N-representability conditions along a potential curve: starting from one C≡C bond of phenylacetylene

We compare three geometries.
A. Phenylacetylene (C₈H₆, SMILES C#Cc1ccccc1, with its heavy atoms numbered from the left). It lies in the yz plane. Bond lengths in Å: C1–C2 1.20.
B. Phenylacetylene, with its C1–C2 bond stretched from 1.20 to 1.80 Å. It lies in the yz plane.
C. Phenylacetylene, with its C1–C2 bond stretched from 1.20 to 2.15 Å. It lies in the yz plane.

We keep 6 electrons in 6 localized RHF/6-31G orbitals, and freeze the other 48. Filled in the mean field: 1 = σ(C1–C2), 2 = πy(C1–C2), 3 = πx(C1–C2). Empty: 4 = πy*(C1–C2), 5 = πx*(C1–C2), 6 = σ*(C1–C2).

H = Σ h_pq E_pq + ½ Σ (pq|rs)(E_pq E_rs − δ_qr E_ps), where E_pq = a_p†a_q + b_p†b_q, and a and b annihilate up and down electrons. Our bounds are for this finite model, defined by these rounded integrals, with h_pq = h_qp, (pq|rs) = (qp|rs) = (rs|pq) and all others zero. Repulsion integrals under 2 were replaced by their mean field. All energies are in millihartree. H leaves out the nuclear repulsion and the frozen electrons' energy, which change with the geometry, so only the gaps can be compared between geometries. Each integral is given at A/B/C.
h11 = −3765/−2870/−2539, h22 = −2731/−2224/−2043, h33 = −2704/−2183/−1975, h44 = −2432/−2175/−2042, h55 = −2385/−2110/−1941, h66 = −2134/−2374/−2278, h16 = −4/−4/−17, h24 = 14/9/−5, h35 = 16/−1/−12
(11|11) = 763/583/512, (11|22) = 540/432/391, (11|33) = 534/422/375, (11|44) = 541/449/416, (11|55) = 535/438/402, (11|66) = 729/592/523, (22|22) = 477/402/378, (22|33) = 434/362/337, (22|44) = 488/420/397, (22|55) = 447/382/354, (22|66) = 541/451/419, (33|33) = 468/383/352, (33|44) = 448/383/353, (33|55) = 477/404/366, (33|66) = 535/440/403, (44|44) = 524/464/440, (44|55) = 477/416/392, (44|66) = 567/485/445, (55|55) = 512/441/416, (55|66) = 560/473/427, (66|66) = 750/642/587
(12|12) = 79/50/42, (13|13) = 78/49/39, (14|14) = 31/29/31, (15|15) = 31/27/30, (16|16) = 139/162/161, (23|23) = 19/15/13, (24|24) = 140/152/163, (25|25) = 14/13/12, (26|26) = 33/27/25, (34|34) = 14/13/13, (35|35) = 134/141/139, (36|36) = 32/26/24, (45|45) = 20/18/16, (46|46) = 50/40/34, (56|56) = 50/39/32
(11|16) = 0/−9/−32, (11|24) = −5/−11/−28, (11|35) = −6/−11/−25, (22|16) = 0/10/11, (22|24) = −4/12/16, (22|35) = −3/10/14, (33|16) = 2/−2/14, (33|24) = 0/−3/16, (33|35) = 0/−3/19, (44|16) = −5/−19/−24, (44|24) = −8/−23/−27, (44|35) = −6/−19/−20, (55|16) = −8/−10/−32, (55|24) = −10/−10/−32, (55|35) = −12/−11/−32, (66|16) = −2/5/24, (66|24) = −7/0/18, (66|35) = −7/0/18
(12|14) = 0/−6/−14, (12|26) = 0/2/0, (12|46) = 58/41/35, (13|15) = −2/−6/−14, (13|56) = 57/40/33, (14|26) = 31/27/25, (14|46) = −2/−7/−11, (15|36) = 30/26/23, (15|56) = −3/−5/−12, (16|24) = 106/121/127, (16|35) = 104/117/118, (23|34) = 0/0/2, (23|45) = 18/15/13, (24|35) = 109/121/126, (25|34) = 14/13/12, (25|45) = 0/0/−2, (34|45) = 0/−2/−2

We want one set of conditions that bounds the energy E of the lowest singlet well at all three geometries. Which are needed where? The variational 2-RDM (two-electron reduced density matrix) lower bound, or bootstrap, is a semidefinite program. Its unknowns are the one- and two-body moments (expectation values), and it minimizes ⟨H⟩ under conditions that the true state meets. The moments that it finds, the minimizer, need not be those of any state. They can be taken real, and averaged over spin rotations and the changes of orbitals' signs that leave H unchanged. We start with the sum rules ⟨N⟩ = 6, ⟨E_pq N⟩ = 6⟨E_pq⟩ and ⟨S²⟩ = 0, and with ⟨O†O⟩ ≥ 0 for every O that removes two electrons (the P condition), adds two (Q) or moves one (G). At each step we try further conditions, going on to larger ones, up to a limit, if none gains much. We shortlist them by their results, and from that list keep the cheapest that lowers the largest gap at least half as much as the best.

For orbital 1, say, α1 = a1†a1, β1 = b1†b1, α1′ = 1 − α1, n1 = E11, m1 = 2 − n1, S1 is its spin, and z1, s1 and d1 project on zero, single and double occupation. Numbers are computed in floating point unless they are called proved. Proved bounds are rounded outwards. Unproved energies and gains can be off by 1 in their last digit, as we round them so that they add up. Working uses the printed numbers, an expectation value given without working uses the unrounded moments, and a 0 may be a small number rounded.

The upper bounds come from trial states. Their main configurations are given as the number of electrons in each orbital, with their weights rounded down.
At A, the lowest singlet eigenvector is at −11104.018, with 222000 94.0%, 211110 1.8%, 202200 1.5%, 220020 1.3%, 112101 0.39%, 121011 0.37%.
At B, the lowest singlet eigenvector is at −8731.539, with 222000 79.6%, 202200 5.7%, 211110 4.1%, 220020 3.9%, 112101 1.6%, 121011 1.4%.
At C, the lowest singlet eigenvector is at −7878.987, with 222000 66.4%, 202200 9.4%, 211110 5.7%, 220020 4.9%, 112101 3.1%, 121011 2.6%.

Step 1. P, Q and G leave gaps of 3.549, 12.027 and 14.556.

We look at A. We show a few of the moments, rounded, in units of 10⁻⁵. We mostly pick ones that differ a lot from the trial state's, or that a test below depends on.
moment | meaning | trial state | minimizer
m1 | holes in σ(C1–C2) | 1182 | 1269
m2 | holes in πy(C1–C2) | 5790 | 6330
m1n6 | holes in σ(C1–C2) times electrons in σ*(C1–C2) | 1413 | 1773
S2·S3 | spin correlation of πy(C1–C2) and πx(C1–C2) | −682 | −920
S4·S5 | spin correlation of πy*(C1–C2) and πx*(C1–C2) | −682 | −1004
E42E53 | electrons from πy(C1–C2) to πy*(C1–C2) and from πx(C1–C2) to πx*(C1–C2) | −25433 | −27935
E51E63 | electrons from σ(C1–C2) to πx*(C1–C2) and from πx(C1–C2) to σ*(C1–C2) | −130 | −1315
Against the trial state, the minimizer changes the terms of H that move no electrons by +5.77. Among the others, it saves most on moving two electrons from πy(C1–C2) and πx(C1–C2) to πy*(C1–C2) and πx*(C1–C2) (−5.38).

To find the numbered tests, we scan thousands of simple inequalities at the minimizer, and pick a few that it breaks, favouring short ones with a large estimated gain. For contrast, we sometimes add one that it meets.

(1) X = α6 + β6 − β1′ takes integer values, so X(X − 1) ≥ 0.
⟨½X(X − 1)⟩ = ⟨β1′ − β1′α6 − β1′β6 + α6β6⟩ = 634 − 332 − 554 + 239 = −13, which is impossible. The trial state gives 54. Mixing in 13/67 ≈ 19% of the trial state would repair it, so alone it can close at most that much of the gap.

We look at B. The unit is now 10⁻³.
moment | meaning | trial state | minimizer
m2 | holes in πy(C1–C2) | 210 | 226
n4 | electrons in πy*(C1–C2) | 209 | 226
m2n4 | holes in πy(C1–C2) times electrons in πy*(C1–C2) | 351 | 384
E42E53 | electrons from πy(C1–C2) to πy*(C1–C2) and from πx(C1–C2) to πx*(C1–C2) | −294 | −385
E52E34 | electrons from πy(C1–C2) to πx*(C1–C2) and from πy*(C1–C2) to πx(C1–C2) | 5 | −22
Against the trial state, the minimizer changes the terms of H that move no electrons by +11.88. Among the others, it saves most on moving two electrons from πy(C1–C2) and πx(C1–C2) to πy*(C1–C2) and πx*(C1–C2) (−20.41), then a pair from σ(C1–C2) to σ*(C1–C2) (−6.22).

Erdahl's T2 condition is ⟨O†O + OO†⟩ ≥ 0 for any sum O of products of a creator followed by two annihilators. The three-body terms cancel.
(2) This tests the amplitude for moving two electrons from πy(C1–C2) and πy*(C1–C2) to πx(C1–C2) and πx*(C1–C2) with the T2 operators u = b1†a1a3, v = b2†a2a3 and w = b5†a2a4, writing (u,v) for ⟨u†v + vu†⟩.
(u,u) = ⟨α1β1′α3 + α1′β1α3′⟩ = ⟨β1′ − α1′β1′ + α1′α3′ − β1′α3′⟩ = 36 − 19 + 4 − 13 = 8
(v,v) = ⟨α2β2′α3 + α2′β2α3′⟩ = ⟨β2′ − α2′β2′ + α2′α3′ − β2′α3′⟩ = 113 − 80 + 13 − 35 = 11
(w,w) = ⟨α2α4β5′ + α2′α4′β5⟩ = ⟨α4 − α2′α4 + α2′β5 − α4β5⟩ = 113 − 102 + 27 − 36 = 2
(u,v) = ⟨−a1†b2†b1a2⟩ = −10
(u,w) = 0
(v,w) = ⟨−a3†b5†b2a4⟩ = 11
For O = u + v − w, (O,O) = 8 + 11 + 2 + 2(−10) − 2(0) − 2(11) = −21, which is impossible. The trial state gives 7.5. So alone it can close at most 21/28.5 ≈ 74% of the gap.

We look at C.
moment | meaning | trial state | minimizer
m1n6 | holes in σ(C1–C2) times electrons in σ*(C1–C2) | 189 | 212
S1·S5 | spin correlation of σ(C1–C2) and πx*(C1–C2) | 4 | 14
S3·S5 | spin correlation of πx(C1–C2) and πx*(C1–C2) | −7 | −26
E13E65 | electrons from πx(C1–C2) to σ(C1–C2) and from πx*(C1–C2) to σ*(C1–C2) | −22 | −53
E52E43 | electrons from πy(C1–C2) to πx*(C1–C2) and from πx(C1–C2) to πy*(C1–C2) | −256 | −107
Against the trial state, the minimizer changes the terms of H that move no electrons by +6.74. Among the others, it saves most on moving two electrons from πy(C1–C2) and πx(C1–C2) to πy*(C1–C2) and πx*(C1–C2) (−33.10), then two electrons from σ(C1–C2) and πx(C1–C2) to πx*(C1–C2) and σ*(C1–C2) (−19.81).

(3) This tests the amplitude for moving two electrons from πx(C1–C2) and πx*(C1–C2) to σ(C1–C2) and σ*(C1–C2) with the T2 operators u = b4†a1a6, v = b4†a3a5 and w = b6†a1a4.
(u,u) = ⟨α1β4′α6 + α1′β4α6′⟩ = ⟨α6 + α1′β4 − α1′α6 − β4α6⟩ = 69 + 20 − 59 − 27 = 3
(v,v) = ⟨α3β4′α5 + α3′β4α5′⟩ = ⟨α5 + α3′β4 − α3′α5 − β4α5⟩ = 121 + 35 − 105 − 49 = 2
(w,w) = ⟨α1α4β6′ + α1′α4′β6⟩ = ⟨α4 − α1′α4 + α1′β6 − α4β6⟩ = 176 − 14 + 47 − 27 = 182
(u,v) = ⟨a1†a6†a5a3⟩ = −10
(u,w) = ⟨−a6†b6†b4a4⟩ = −23
(v,w) = 0
For O = 7u + 6v + w, (O,O) = 49(3) + 36(2) + 182 + 84(−10) + 14(−23) + 12(0) = −761, which is impossible. The trial state gives 342.

T1 is like T2, but for products of three annihilators. Braces limit O to some orbitals. Three sets in braces give the orbitals for each of O's three factors. Doublet or quartet limits O to that spin.
A condition's cost is its number of Lagrange multipliers: one for an equation or inequality, and r(r + 1)/2 for each spin block with r rows, which makes 2034 for P, Q and G. Its gain is the rise in the bound when we add it and solve again.
To search for good orbitals for a type of condition, we estimate the gains of many choices at one geometry, solve with up to three of the most promising, and list the best at that geometry. Other candidates may just take the orbitals of a numbered test. In all we solve with 21 conditions, and list 12.
condition | cost | gain at A | gain at B | gain at C | largest gap
(1) alone | 1 | 0.007 | 0.000 | 0.000 | 14.556
(2) alone | 1 | 0.000 | 0.421 | 0.030 | 14.526
(3) with any coefficients | 6 | 0.055 | 0.389 | 0.527 | 14.029
(1) for every choice of orbitals | 30 | 0.007 | 0.006 | 0.043 | 14.513
quartet T2 on {2,4}†{1,5,6}{3,5,6} | 78 | 0.088 | 0.302 | 0.397 | 14.159
quartet T1 | 210 | 0.372 | 0.802 | 0.814 | 13.742
quartet T2 on {1,2,4,6} | 300 | 0.015 | 0.025 | 0.013 | 14.543
quartet T2 on {1,2,3,6} | 300 | 0.004 | 0.127 | 0.517 | 14.039
T1 on {5,6}{1,2,3}{4,5,6} | 345 | 0.897 | 2.792 | 2.892 | 11.664
T1 on {1}{4,5,6}{1,2,3,4,5,6} | 345 | 0.354 | 1.687 | 2.465 | 12.091
T2 on {1,2,5}†{1,2}{3,4} | 378 | 0.004 | 0.447 | 0.101 | 14.455
T2 on {4,6}†{1,3}{4,5,6} | 378 | 0.108 | 0.695 | 0.609 | 13.947
We keep T1 on {5,6}{1,2,3}{4,5,6}, and the gaps become 2.652, 9.235 and 11.664.

Step 2. The largest gap is at C. The unit is now 10⁻⁴.
moment | meaning | trial state | minimizer
m2 | holes in πy(C1–C2) | 3573 | 3456
m2n4 | holes in πy(C1–C2) times electrons in πy*(C1–C2) | 6078 | 6156
S2·S4 | spin correlation of πy(C1–C2) and πy*(C1–C2) | −17 | −130
S3·S5 | spin correlation of πx(C1–C2) and πx*(C1–C2) | −66 | −244
E52E43 | electrons from πy(C1–C2) to πx*(C1–C2) and from πx(C1–C2) to πy*(C1–C2) | −2565 | −705

(4) W = S5·S6 − 3 S3·S6 vanishes unless σ*(C1–C2) has an unpaired electron. If only orbital 5 has one too, W ≥ −¾, and if only 3 has, W ≥ −¾. If both have, W is −½ in the quartet and ½ ± ½√13 in the doublets. So, rounding down, W ≥ −(11/8) s6.
⟨(11/8) s6 + S5·S6 − 3 S3·S6⟩ = (11/8)(572) + (−235) − 3(137) = 140.5, so it holds. The trial state gives 713.

(5) X = α4 + β4 − α2′ takes integer values, so X(X − 1) ≥ 0.
⟨½X(X − 1)⟩ = ⟨α2′ − α2′α4 − α2′β4 + α4β4⟩ = 1728 − 1582 − 1496 + 1301 = −49, which is impossible. The trial state gives 23.

(6) X = n4 − m2, the electrons in πy(C1–C2) and πy*(C1–C2) less 2, takes integer values, so X² ≥ X.
⟨X⟩ = ⟨n4 − m2⟩ = 3603 − 3456 = 147
⟨X²⟩ = ⟨m2 + n4 + 2 z2 + 2 d4 − 2 m2n4⟩ = 3456 + 3603 + 2(1332) + 2(1301) − 2(6156) = 13
⟨½X(X − 1)⟩ = ½(13) − ½(147) = −67, which is impossible. The trial state gives 48.

We can ask that a few orbitals have a positive reduced density matrix, with only the electron numbers and spins that the other orbitals can complete. Its higher moments are new unknowns, shared with any other condition on those orbitals.
We solve with 31 conditions, and list 11. From a long list like this one we also drop some at random, but never the best of all at that geometry.
condition | cost | gain at A | gain at B | gain at C | largest gap
density matrix of {2,4} | 15 | 0.000 | 0.000 | 0.118 | 11.546
(6) for every choice of orbitals | 15 | 0.000 | 0.000 | 0.080 | 11.584
quartet T2 on {1,2,4,6}†{1,3}{2,3} | 78 | 0.000 | 0.128 | 0.572 | 11.092
(4) for every choice of orbitals | 120 | 0.000 | 0.000 | 0.000 | 11.664
quartet T1 | 210 | 0.000 | 0.000 | 0.013 | 11.651
quartet T2 on {2,4,5,6}†{1,4,5,6}{3,4,5,6} | 820 | 0.092 | 1.846 | 1.475 | 10.189
density matrix of {1,2,3,6} | 860 | 0.033 | 1.189 | 1.879 | 9.785
T1 on {1,2,3,4,6} | 875 | 0.094 | 0.513 | 0.990 | 10.674
density matrices of {1,2,3,6} and {2,3,4,5} | 1720 | 0.079 | 1.965 | 3.136 | 8.528
quartet T2 on {1,4,5,6}†{1,3,4,5,6}{2,3,4,5,6} | 1830 | 0.356 | 2.815 | 3.268 | 8.396
all of T1 | 2695 | 0.400 | 1.783 | 2.719 | 8.945
We keep the density matrix of {1,2,3,6}, and the gaps become 2.619, 8.046 and 9.785.

Step 3. The largest gap is at C.
moment | meaning | trial state | minimizer
m2 | holes in πy(C1–C2) | 3573 | 3385
m3n4 | holes in πx(C1–C2) times electrons in πy*(C1–C2) | 1664 | 1110
S2·S4 | spin correlation of πy(C1–C2) and πy*(C1–C2) | −17 | −196
S3·S5 | spin correlation of πx(C1–C2) and πx*(C1–C2) | −66 | −263
E52E43 | electrons from πy(C1–C2) to πx*(C1–C2) and from πx(C1–C2) to πy*(C1–C2) | −2565 | −235

(7) X = α4 + β4 + α6 − α2′ − β2′ takes integer values, so X(X − 1) ≥ 0.
⟨½X(X − 1)⟩ = ⟨α2′ + β2′ + α2′β2′ − α2′α4 − β2′α4 − α2′β4 − β2′β4 − α2′α6 − β2′α6 + α4β4 + α4α6 + β4α6⟩ = 1693 + 1693 + 1270 − 1553 − 1423 − 1423 − 1553 − 216 − 242 + 1254 + 108 + 263 = −129, which is impossible. The trial state gives 28.8.

(8) This tests the amplitude for moving two electrons from πx(C1–C2) and πy*(C1–C2) to πy(C1–C2) and πx*(C1–C2) with the T2 operators u = b3†b2a4, v = b5†a4b4 and w = a3†a2a4.
(u,u) = ⟨β2β3′α4 + β2′β3α4′⟩ = ⟨β2′ − β2′β3′ − β2′α4 + β3′α4⟩ = 1693 − 153 − 1423 + 293 = 410
(v,v) = ⟨α4β4β5′ + α4′β4′β5⟩ = ⟨β5 + α4β4 − α4β5 − β4β5⟩ = 1170 + 1254 − 382 − 141 = 1901
(w,w) = ⟨α2α3′α4 + α2′α3α4′⟩ = ⟨α2′ − α2′α3′ − α2′α4 + α3′α4⟩ = 1693 − 153 − 1553 + 262 = 249
(u,v) = ⟨−b2†b5†b4b3⟩ = 919
(u,w) = ⟨a2†b3†b2a3⟩ = 236
(v,w) = ⟨−a2†b5†b4a3⟩ = 581
For O = 5u − 3v + 2w, (O,O) = 25(410) + 9(1901) + 4(249) − 30(919) + 20(236) − 12(581) = −1467, which is impossible. The trial state gives 1552.

We solve with 12 conditions, and list 9.
condition | cost | gain at A | gain at B | gain at C | largest gap
(8) with any coefficients | 6 | 0.000 | 0.000 | 0.046 | 9.739
(7) for every choice of orbitals | 60 | 0.000 | 0.000 | 0.073 | 9.712
density matrix of {2,4,6} | 105 | 0.000 | 0.001 | 0.122 | 9.663
quartet T1 | 210 | 0.000 | 0.000 | 0.007 | 9.778
density matrix of {2,3,4,5} | 860 | 0.046 | 0.776 | 1.257 | 8.528
quartet T2 on {2,3,4,5,6} | 1275 | 0.209 | 1.059 | 0.415 | 9.370
quartet T2 on {1,3,4,5,6} | 1275 | 0.123 | 0.505 | 0.517 | 9.268
density matrices of {1,2,4,6} and {1,3,5,6} | 1720 | 0.781 | 2.149 | 3.608 | 6.177
all of T1 | 2695 | 0.439 | 1.355 | 2.862 | 6.923
We keep the density matrices of {1,2,4,6} and {1,3,5,6}, and the gaps become 1.838, 5.897 and 6.177.

Step 4. The largest gap is at C.
moment | meaning | trial state | minimizer
S2·S4 | spin correlation of πy(C1–C2) and πy*(C1–C2) | −17 | −159
S2·S5 | spin correlation of πy(C1–C2) and πx*(C1–C2) | −22 | 96
S3·S5 | spin correlation of πx(C1–C2) and πx*(C1–C2) | −66 | −209
E41E62 | electrons from σ(C1–C2) to πy*(C1–C2) and from πy(C1–C2) to σ*(C1–C2) | −1835 | −1486
E52E43 | electrons from πy(C1–C2) to πx*(C1–C2) and from πx(C1–C2) to πy*(C1–C2) | −2565 | −865

We solve with 9 conditions, and list 6.
condition | cost | gain at A | gain at B | gain at C | largest gap
density matrices of {1,2,5}, {2,3,4}, {2,3,5} and {2,4,5} | 420 | 0.116 | 0.446 | 0.050 | 6.127
quartet T2 on {4,5,6}†{2,4,5,6}{3,4,5,6} | 465 | 0.108 | 0.907 | 0.127 | 6.050
quartet T2 on {1,2,4,6}†{1,3,4,5}{2,3,4,5} | 820 | 0.095 | 0.904 | 0.275 | 5.902
density matrix of {2,3,4,5} | 860 | 0.284 | 1.098 | 1.287 | 4.890
quartet T2 on {4,5,6}†{1,3,4,5,6}{2,3,4,5,6} | 1035 | 0.174 | 1.014 | 0.269 | 5.908
all of T1 | 2695 | 0.041 | 0.472 | 0.571 | 5.606
We keep the density matrix of {2,3,4,5}, and the gaps become 1.554, 4.799 and 4.890.

Step 5. The largest gap is at C.
moment | meaning | trial state | minimizer
S2·S4 | spin correlation of πy(C1–C2) and πy*(C1–C2) | −17 | −179
S2·S5 | spin correlation of πy(C1–C2) and πx*(C1–C2) | −22 | 81
S3·S5 | spin correlation of πx(C1–C2) and πx*(C1–C2) | −66 | −213
E52E43 | electrons from πy(C1–C2) to πx*(C1–C2) and from πx(C1–C2) to πy*(C1–C2) | −2565 | −1320
E61E42 | electrons from σ(C1–C2) to σ*(C1–C2) and from πy(C1–C2) to πy*(C1–C2) | −1962 | −2489

We solve with 9 conditions, and list 6.
condition | cost | gain at A | gain at B | gain at C | largest gap
quartet T1 | 210 | 0.000 | 0.000 | 0.000 | 4.890
density matrix of {1,2,3,5} | 860 | 0.345 | 1.416 | 0.825 | 4.065
density matrix of {1,2,3,4} | 860 | 0.369 | 1.556 | 0.981 | 3.909
quartet T2 on {1,4,5,6}†{2,3,5,6}{1,3,4,5,6} | 1596 | 0.011 | 0.386 | 0.098 | 4.792
all of T1 | 2695 | 0.006 | 0.061 | 0.110 | 4.780
quartet T2 | 4095 | 0.012 | 0.414 | 0.115 | 4.775
We keep the density matrix of {1,2,3,4}, and the gaps become 1.185, 3.243 and 3.909.

In one more step we find no promising test that differs much from the earlier ones. We solve with 6 conditions, but the one that we would keep lowers the largest gap by only 7%. We stop without it.

T2′ extends T2 by letting each of its two squares add its own single annihilators, on any of the same orbitals, to O.
The non-parallelity error, the largest gap less the smallest, has gone from 11.007 to 2.724. For comparison, P, Q and G would leave 2.252, 7.452 and 8.945 with all of T1 at a cost of 2695, or 0.550, 2.632 and 3.886 with all of T2′ at a cost of 30201.

For the conditions that we kept, the Lagrange multipliers write H as a constant plus terms with nonnegative expectation values (a sum-of-squares certificate, too long to print). Rounding them and the trial states, checking in exact arithmetic and rounding the result outwards proves −11105.204 ≤ E(A) ≤ −11104.018, −8734.782 ≤ E(B) ≤ −8731.538 and −7882.897 ≤ E(C) ≤ −7878.986.
Evaluating the certificate in the trial state shows where the remaining gap at C is, rounded so as to add up: 0.098 in P, 0.195 in Q, 1.912 in G, 0.253 in the density matrix of {1,2,3,6}, 0.780 in the density matrices of {1,2,4,6} and {1,3,5,6}, 0.555 in the density matrix of {2,3,4,5} and 0.116 in the density matrix of {1,2,3,4}. The other condition has under 0.001.